A lower bound worked in full for HSiN with N–Si–H at 105°, (4e, 4o)

The model geometry is linear, with these bond lengths in Å: Si–N 1.56; Si–H 1.49. From there the angle N–Si–H is set to 105°. H is the Coulomb Hamiltonian of 4 electrons in the 4 natural orbitals of a ¹A′ CASSCF/cc-pVDZ solution, with 9 inner orbitals (8 a′, 1 a″) kept full.

Orbitals (Cs labels; main atomic weights):
1 (a″): π(Si–N); N 2p 61%, Si 3p 38%
2 (a′): in-plane π(Si–N); Si 3p 40%, N 2p 37%
3 (a′): in-plane π*(Si–N); N 2p 59%, Si 3p 23%
4 (a″): π*(Si–N); Si 3p 61%, N 2p 38%

With E_pq = Σ_σ a†_pσ a_qσ, and leaving out the constant energy of the nuclei and inner orbitals, H = Σ h_pq E_pq + ½ Σ (pq|rs)(E_pq E_rs − δ_qr E_ps). The integrals below, rounded to whole millihartrees (mEh), define this finite model, whose lower bounds say nothing about the continuum. Those not related to them by permutation symmetry are zero.
h₁₁ = −1568, h₂₂ = −1495, h₃₃ = −1416, h₄₄ = −1243, h₁₄ = 218, h₂₃ = 212
(11|11) = 459, (22|22) = 390, (33|33) = 445, (44|44) = 404, (11|22) = 369, (11|33) = 401, (11|44) = 412, (22|33) = 401, (22|44) = 362, (33|44) = 386
(12|12) = 20, (13|13) = 16, (14|14) = 132, (23|23) = 148, (24|24) = 28, (34|34) = 22
(11|14) = −111, (11|23) = −100, (12|13) = −5, (12|24) = 7, (12|34) = 19, (13|24) = 16, (13|34) = −4, (14|22) = −41, (14|23) = 109, (14|33) = −86, (14|44) = −69, (22|23) = −34, (23|33) = −81, (23|44) = −54, (24|34) = 9

Enclose its lowest singlet energy E by a trial state and a certificate short enough to check.

Energy bounds are rounded outwards (lower ones down, upper ones up), and floors on eigenvalues and the certificate's constant are rounded down. Gaps come from the printed energies.

The determinant Φ with occupations |2200⟩ has E₀ = 2h₁₁ + 2h₂₂ + (11|11) + (22|22) + 4(11|22) − 2(12|12) = −3841. These orthogonal functions have its spin:
E₃₂E₄₁Φ, with squared norm 4 and coupling to Φ −2(13|24) + 4(14|23) = 404
E₃₂²Φ/2, with coupling to Φ (23|23) = 148, lies −2h₂₂ + 2h₃₃ − (22|22) + (33|33) − 4(11|22) + 4(11|33) + 2(12|12) − 2(13|13) = 349 above it
E₄₁²Φ/2, with coupling to Φ (14|14) = 132
E₃₁²E₄₂²Φ/4, with coupling to Φ 0
On Φ and these, H − E₀ has the lower triangle [0; 404, 2748; 148, 398, 349; 132, 398, 0, 551; 0, 404, 132, 148, 872]. The coefficients 1, −0.08, −0.29, −0.18, 0.1 give E ≤ −3841 − 114.0079/1.1521 ≤ −3939.95. Full CI, which is numerically exact, gives E ≤ −3949.239, so the correlation energy E₀ − E is 108.239 mEh.

On 4 electrons, H is a sum over pairs of K = (h + h′)/3 + v, where h and h′ act on the pair's two electrons and v is their repulsion. A singlet has on average 3 singlet and 3 triplet pairs. Each costs at least K's lowest eigenvalue for its spin (the D condition). The normalized pair 11 has 2×(−1568)/3 + 459 = −586.3, and 12 has (−1568 − 1495)/3 + 369 ± 20. Here are K's blocks, as rounded lower triangles, each with a floor on its eigenvalues that was proved by exact elimination.
Singlet 11, 14, 22, 23, 33, 44: [−586.3; −54.2, −393.0; 20.0, 9.9, −606.7; −7.1, 35.0, 51.9, −421.3; 16.0, −5.7, 148.0, −14.6, −499.0; 132.0, 5.2, 28.0, 12.7, 22.0, −424.7] ≥ −719.9
Singlet 12, 13, 24, 34: [−632.0; −34.3, −577.7; 38.7, 128.0, −522.7; 125.0, −17.3, 25.7, −478.3] ≥ −726.4
Triplet 12, 13, 24, 34: [−672.0; −24.3, −609.7; −24.7, −90.0, −578.7; −93.0, 9.3, 7.7, −522.3] ≥ −732.0
Triplet 14, 23: [−657.0; 3.0, −717.3] ≥ −717.5
So E ≥ −3×726.4 − 3×732.0 = −4375.2, a gap of 394% of the correlation energy.

Holes give the Q condition. The full shell has the Fock elements F₁₁ = −1568 + 459 + 2×369 − 20 + 2×401 − 16 + 2×412 − 132 = 1087, F₂₂ = −1495 + 390 + 2×369 − 20 + 2×401 − 148 + 2×362 − 28 = 963, F₃₃ = −1416 + 445 + 2×401 − 16 + 2×401 − 148 + 2×386 − 22 = 1219, F₄₄ = −1243 + 404 + 2×412 − 132 + 2×362 − 28 + 2×386 − 22 = 1299, F₁₄ = −219 and F₂₃ = −215, and the energy tr(h + F) = −1154. Its 4 holes have −F for h and the same repulsion, and form 3 singlet and 3 triplet pairs.
Singlet 11, 14, 22, 23, 33, 44: [−265.7; −53.7, −251.3; 20.0, 9.9, −252.0; −7.1, 35.0, 53.3, −178.3; 16.0, −5.7, 148.0, −13.2, −367.7; 132.0, 5.7, 28.0, 12.7, 22.0, −462.0] ≥ −532.9
Singlet 12, 13, 24, 34: [−294.3; −33.3, −351.7; 39.0, 128.0, −364.0; 125.0, −17.0, 26.7, −431.3] ≥ −505.5
Triplet 12, 13, 24, 34: [−334.3; −23.3, −383.7; −25.0, −90.0, −420.0; −93.0, 9.0, 8.7, −475.3] ≥ −522.3
Triplet 14, 23: [−515.3; 3.0, −474.3] ≥ −515.6
So E ≥ −1154 − 3×532.9 − 3×522.3 = −4319.6, a gap of 342%.

Subtracting squares first does better. Let γ_pq = ⟨E_pq⟩ and Γ_pq,rs = Σ_στ ⟨a†_pσ a†_qτ a_sτ a_rσ⟩ = Γ_qp,sr = Γ_rs,pq in a real state, so that ⟨H⟩ = Σ h_pq γ_pq + ½ Σ (pr|qs) Γ_pq,rs. ‖B‖² is ⟨B†B⟩ summed over any spin components, P†_pq = a†_p↑a†_q↓ + a†_q↑a†_p↓ (one term if p = q), T†_pq creates a normalized triplet pair, and σ_pq = a†_p σ a_q with Pauli's matrices.
s₁ = ‖E₁₄ + 0.74E₂₃ + 0.45E₃₂ + 0.35E₄₁‖² = 0.1225γ₁₁ + 0.2025γ₂₂ + 0.5476γ₃₃ + γ₄₄ + 1.1225Γ₁₄,₄₁ + 0.7501Γ₂₃,₃₂ + 0.7Γ₁₁,₄₄ + 1.418Γ₁₂,₄₃ + 1.795Γ₁₃,₄₂ + 0.666Γ₂₂,₃₃
s₂ = ‖P†₂₃ + 0.58P†₂₂ + 0.57P†₁₄ − 0.29P†₁₁‖² = 3.0703 − 0.409γ₁₁ − 1.3364γ₂₂ − γ₃₃ − 0.3249γ₄₄ + 0.3306γ₁₄ − 1.16γ₂₃ + 0.04205Γ₁₁,₁₁ + 0.3249Γ₁₄,₁₄ + 0.3249Γ₁₄,₄₁ + 0.1682Γ₂₂,₂₂ + Γ₂₃,₂₃ + Γ₂₃,₃₂ − 0.3306Γ₁₁,₁₄ − 0.1682Γ₁₁,₂₂ − 0.58Γ₁₁,₂₃ + 0.6612Γ₁₄,₂₂ + 1.14Γ₁₄,₂₃ + 1.14Γ₁₄,₃₂ + 1.16Γ₂₂,₂₃
s₃ = ‖P†₁₁ − 0.39P†₁₄ + 0.21P†₄₄‖² = 1.3483 − 1.1521γ₁₁ − 0.1962γ₄₄ + 0.9438γ₁₄ + 0.5Γ₁₁,₁₁ + 0.1521Γ₁₄,₁₄ + 0.1521Γ₁₄,₄₁ + 0.02205Γ₄₄,₄₄ − 0.78Γ₁₁,₁₄ + 0.21Γ₁₁,₄₄ − 0.1638Γ₁₄,₄₄
s₄ = ‖P†₁₂ − 0.37P†₁₃ + 0.33P†₂₄ + 0.26P†₃₄‖² = 2.6268 − 1.1369γ₁₁ − 1.1089γ₂₂ − 0.2045γ₃₃ − 0.1765γ₄₄ − 0.4676γ₁₄ + 0.5684γ₂₃ + Γ₁₂,₁₂ + Γ₁₂,₂₁ + 0.1369Γ₁₃,₁₃ + 0.1369Γ₁₃,₃₁ + 0.1089Γ₂₄,₂₄ + 0.1089Γ₂₄,₄₂ + 0.0676Γ₃₄,₃₄ + 0.0676Γ₃₄,₄₃ − 0.74Γ₁₂,₁₃ + 0.66Γ₁₂,₂₄ − 0.74Γ₁₂,₃₁ + 0.52Γ₁₂,₃₄ + 0.66Γ₁₂,₄₂ + 0.52Γ₁₂,₄₃ − 0.2442Γ₁₃,₂₄ − 0.1924Γ₁₃,₃₄ − 0.2442Γ₁₃,₄₂ − 0.1924Γ₁₃,₄₃ + 0.1716Γ₂₄,₃₄ + 0.1716Γ₂₄,₄₃
s₅ = ‖P†₂₂ + 0.57P†₂₃ + 0.28P†₃₃‖² = 1.7282 − 1.3249γ₂₂ − 0.4033γ₃₃ − 1.4592γ₂₃ + 0.5Γ₂₂,₂₂ + 0.3249Γ₂₃,₂₃ + 0.3249Γ₂₃,₃₂ + 0.0392Γ₃₃,₃₃ + 1.14Γ₂₂,₂₃ + 0.28Γ₂₂,₃₃ + 0.3192Γ₂₃,₃₃
s₆ = ‖T†₁₂ − 0.9T†₂₄ − 0.81T†₁₃‖² = 7.3983 − 2.48415γ₁₁ − 2.715γ₂₂ − 0.98415γ₃₃ − 1.215γ₄₄ − 2.7γ₁₄ + 2.43γ₂₃ + 0.5Γ₁₂,₁₂ − 0.5Γ₁₂,₂₁ + 0.32805Γ₁₃,₁₃ − 0.32805Γ₁₃,₃₁ + 0.405Γ₂₄,₂₄ − 0.405Γ₂₄,₄₂ − 0.81Γ₁₂,₁₃ − 0.9Γ₁₂,₂₄ + 0.81Γ₁₂,₃₁ + 0.9Γ₁₂,₄₂ + 0.729Γ₁₃,₂₄ − 0.729Γ₁₃,₄₂
s₇ = ‖σ₂₂ + 0.52σ₁₁‖² = 0.8112γ₁₁ + 3γ₂₂ − 0.8112Γ₁₁,₁₁ − 1.04Γ₁₂,₁₂ − 2.08Γ₁₂,₂₁ − 3Γ₂₂,₂₂
s₈ = ‖P†₂₂ + 0.41P†₃₃ + 0.27P†₁₁ + 0.17P†₄₄‖² = 1.2699 − 0.0729γ₁₁ − γ₂₂ − 0.1681γ₃₃ − 0.0289γ₄₄ + 0.03645Γ₁₁,₁₁ + 0.5Γ₂₂,₂₂ + 0.08405Γ₃₃,₃₃ + 0.01445Γ₄₄,₄₄ + 0.27Γ₁₁,₂₂ + 0.1107Γ₁₁,₃₃ + 0.0459Γ₁₁,₄₄ + 0.41Γ₂₂,₃₃ + 0.17Γ₂₂,₄₄ + 0.0697Γ₃₃,₄₄
s₉ = ‖P†₁₃ + 0.5P†₂₄ + 0.2P†₁₂ + 0.02P†₃₄‖² = 2.5808 − 1.04γ₁₁ − 0.29γ₂₂ − 1.0004γ₃₃ − 0.2504γ₄₄ − 0.24γ₁₄ − 0.42γ₂₃ + 0.04Γ₁₂,₁₂ + 0.04Γ₁₂,₂₁ + Γ₁₃,₁₃ + Γ₁₃,₃₁ + 0.25Γ₂₄,₂₄ + 0.25Γ₂₄,₄₂ + 0.0004Γ₃₄,₃₄ + 0.0004Γ₃₄,₄₃ + 0.4Γ₁₂,₁₃ + 0.2Γ₁₂,₂₄ + 0.4Γ₁₂,₃₁ + 0.008Γ₁₂,₃₄ + 0.2Γ₁₂,₄₂ + 0.008Γ₁₂,₄₃ + Γ₁₃,₂₄ + 0.04Γ₁₃,₃₄ + Γ₁₃,₄₂ + 0.04Γ₁₃,₄₃ + 0.02Γ₂₄,₃₄ + 0.02Γ₂₄,₄₃
s₁₀ = ‖P†₁₁ − 0.3P†₂₂ + 0.2P†₄₄‖² = 1.13 − γ₁₁ − 0.09γ₂₂ − 0.04γ₄₄ + 0.5Γ₁₁,₁₁ + 0.045Γ₂₂,₂₂ + 0.02Γ₄₄,₄₄ − 0.3Γ₁₁,₂₂ + 0.2Γ₁₁,₄₄ − 0.06Γ₂₂,₄₄

In ⟨H⟩ − 130s₁ − 18s₂ − 95.5s₃ − 46s₄ − 54.4s₅ − 26.4s₆ − 10.3s₇ − 85s₈ − 9s₉ − 15s₁₀, these coefficients change:
constant: −3.0703×18 − 1.3483×95.5 − 2.6268×46 − 1.7282×54.4 − 7.3983×26.4 − 1.2699×85 − 2.5808×9 − 1.13×15 ≥ −742.31
γ₁₁: −1568 − 0.1225×130 + 0.409×18 + 1.1521×95.5 + 1.1369×46 + 2.48415×26.4 − 0.8112×10.3 + 0.0729×85 + 1.04×9 + 15 ≈ −1326.46
γ₂₂: −1495 − 0.2025×130 + 1.3364×18 + 1.1089×46 + 1.3249×54.4 + 2.715×26.4 − 3×10.3 + 85 + 0.29×9 + 0.09×15 ≈ −1244.45
γ₃₃: −1416 − 0.5476×130 + 18 + 0.2045×46 + 0.4033×54.4 + 0.98415×26.4 + 0.1681×85 + 1.0004×9 ≈ −1388.57
γ₄₄: −1243 − 130 + 0.3249×18 + 0.1962×95.5 + 0.1765×46 + 1.215×26.4 + 0.0289×85 + 0.2504×9 + 0.04×15 ≈ −1302.91
γ₁₄: 436 − 0.3306×18 − 0.9438×95.5 + 0.4676×46 + 2.7×26.4 + 0.24×9 ≈ 434.87
γ₂₃: 424 + 1.16×18 − 0.5684×46 + 1.4592×54.4 − 2.43×26.4 + 0.42×9 ≈ 437.74
Γ₁₁,₁₁: 229.5 − 0.04205×18 − 0.5×95.5 + 0.8112×10.3 − 0.03645×85 − 0.5×15 ≈ 178.75
Γ₁₂,₁₂: 369 − 46 − 0.5×26.4 + 1.04×10.3 − 0.04×9 ≈ 320.15
Γ₁₂,₂₁: 20 − 46 + 0.5×26.4 + 2.08×10.3 − 0.04×9 ≈ 8.26
Γ₁₃,₁₃: 401 − 0.1369×46 − 0.32805×26.4 − 9 ≈ 377.04
Γ₁₃,₃₁: 16 − 0.1369×46 + 0.32805×26.4 − 9 ≈ 9.36
Γ₁₄,₁₄: 412 − 0.3249×18 − 0.1521×95.5 ≈ 391.63
Γ₁₄,₄₁: 132 − 1.1225×130 − 0.3249×18 − 0.1521×95.5 ≈ −34.3
Γ₂₂,₂₂: 195 − 0.1682×18 − 0.5×54.4 + 3×10.3 − 0.5×85 − 0.045×15 ≈ 152.5
Γ₂₃,₂₃: 401 − 18 − 0.3249×54.4 ≈ 365.33
Γ₂₃,₃₂: 148 − 0.7501×130 − 18 − 0.3249×54.4 ≈ 14.81
Γ₂₄,₂₄: 362 − 0.1089×46 − 0.405×26.4 − 0.25×9 ≈ 344.05
Γ₂₄,₄₂: 28 − 0.1089×46 + 0.405×26.4 − 0.25×9 ≈ 31.43
Γ₃₃,₃₃: 222.5 − 0.0392×54.4 − 0.08405×85 ≈ 213.22
Γ₃₄,₃₄: 386 − 0.0676×46 − 0.0004×9 ≈ 382.89
Γ₃₄,₄₃: 22 − 0.0676×46 − 0.0004×9 ≈ 18.89
Γ₄₄,₄₄: 202 − 0.02205×95.5 − 0.01445×85 − 0.02×15 ≈ 198.37
Γ₁₁,₁₄: −222 + 0.3306×18 + 0.78×95.5 ≈ −141.56
Γ₁₁,₂₂: 20 + 0.1682×18 − 0.27×85 + 0.3×15 ≈ 4.58
Γ₁₁,₂₃: −10 + 0.58×18 = 0.44
Γ₁₁,₃₃: 16 − 0.1107×85 ≈ 6.59
Γ₁₁,₄₄: 132 − 0.7×130 − 0.21×95.5 − 0.0459×85 − 0.2×15 ≈ 14.04
Γ₁₂,₁₃: −200 + 0.74×46 + 0.81×26.4 − 0.4×9 ≈ −148.18
Γ₁₂,₂₄: 14 − 0.66×46 + 0.9×26.4 − 0.2×9 = 5.6
Γ₁₂,₃₁: −10 + 0.74×46 − 0.81×26.4 − 0.4×9 ≈ −0.94
Γ₁₂,₃₄: 32 − 0.52×46 − 0.008×9 ≈ 8.01
Γ₁₂,₄₂: −82 − 0.66×46 − 0.9×26.4 − 0.2×9 = −137.92
Γ₁₂,₄₃: 218 − 1.418×130 − 0.52×46 − 0.008×9 ≈ 9.67
Γ₁₃,₂₄: 38 + 0.2442×46 − 0.729×26.4 − 9 ≈ 20.99
Γ₁₃,₃₄: −8 + 0.1924×46 − 0.04×9 ≈ 0.49
Γ₁₃,₄₂: 218 − 1.795×130 + 0.2442×46 + 0.729×26.4 − 9 ≈ 6.13
Γ₁₃,₄₃: −172 + 0.1924×46 − 0.04×9 ≈ −163.51
Γ₁₄,₂₂: 14 − 0.6612×18 ≈ 2.1
Γ₁₄,₂₃: 38 − 1.14×18 = 17.48
Γ₁₄,₃₂: 32 − 1.14×18 = 11.48
Γ₁₄,₄₄: −138 + 0.1638×95.5 ≈ −122.36
Γ₂₂,₂₃: −68 − 1.16×18 − 1.14×54.4 ≈ −150.9
Γ₂₂,₃₃: 148 − 0.666×130 − 0.28×54.4 − 0.41×85 ≈ 11.34
Γ₂₂,₄₄: 28 − 0.17×85 + 0.06×15 = 14.45
Γ₂₃,₃₃: −162 − 0.3192×54.4 ≈ −179.36
Γ₂₄,₃₄: −108 − 0.1716×46 − 0.02×9 ≈ −116.07
Γ₂₄,₄₃: 18 − 0.1716×46 − 0.02×9 ≈ 9.93
Γ₃₃,₄₄: 22 − 0.0697×85 ≈ 16.08
Sharing each, unrounded, among its equal moments gives new integrals, and a new K.
Singlet 11, 14, 22, 23, 33, 44: [−526.80; 2.40, −519.13; 4.58, 1.48, −524.64; 0.31, 14.48, −3.52, −497.53; 6.59, −5.66, 11.34, −23.65, −499.27; 14.04, 15.98, 14.45, 12.73, 16.08, −471.87] ≥ −530.81
Singlet 12, 13, 24, 34: [−528.55; −1.60, −518.60; 6.32, 13.56, −473.64; 8.84, −9.03, 19.88, −495.39] ≥ −530.81
Triplet 12, 13, 24, 34: [−545.08; −0.66, −537.33; −0.72, 7.43, −536.50; −0.83, 9.52, 9.96, −533.16] ≥ −545.23
Triplet 14, 23: [−450.53; 3.00, −527.16] ≥ −527.28
So E ≥ −742.31 − 3×530.81 − 3×545.23 = −3970.43, a gap of 20%, and with the short trial state −3970.43 ≤ E ≤ −3939.95.

What each square buys, with the weights optimized afresh each time:
square | E ≥ with those up to it | E ≥ with all but it
s₁ | −4143.9 | −4241
s₂ | −4094.3 | −3977.5
s₃ | −4081.5 | −4031.1
s₄ | −4047.1 | −4039.5
s₅ | −4029.2 | −4007.2
s₆ | −4010.9 | −4001.2
s₇ | −3999.8 | −4001.5
s₈ | −3971.6 | −3999.8
s₉ | −3971.1 | −3971.4
s₁₀ | −3969.2 | −3971.1

A semidefinite program over all squares of aa, a†a† and a†a (DQG) certifies −3955.93 (a gap of 6.2%, in 0.02 s). Adding T1 and T2′, the sums of two squares of cubic operators whose three-electron terms cancel, gives −3950.179 (a gap of 0.87%, in 0.07 s).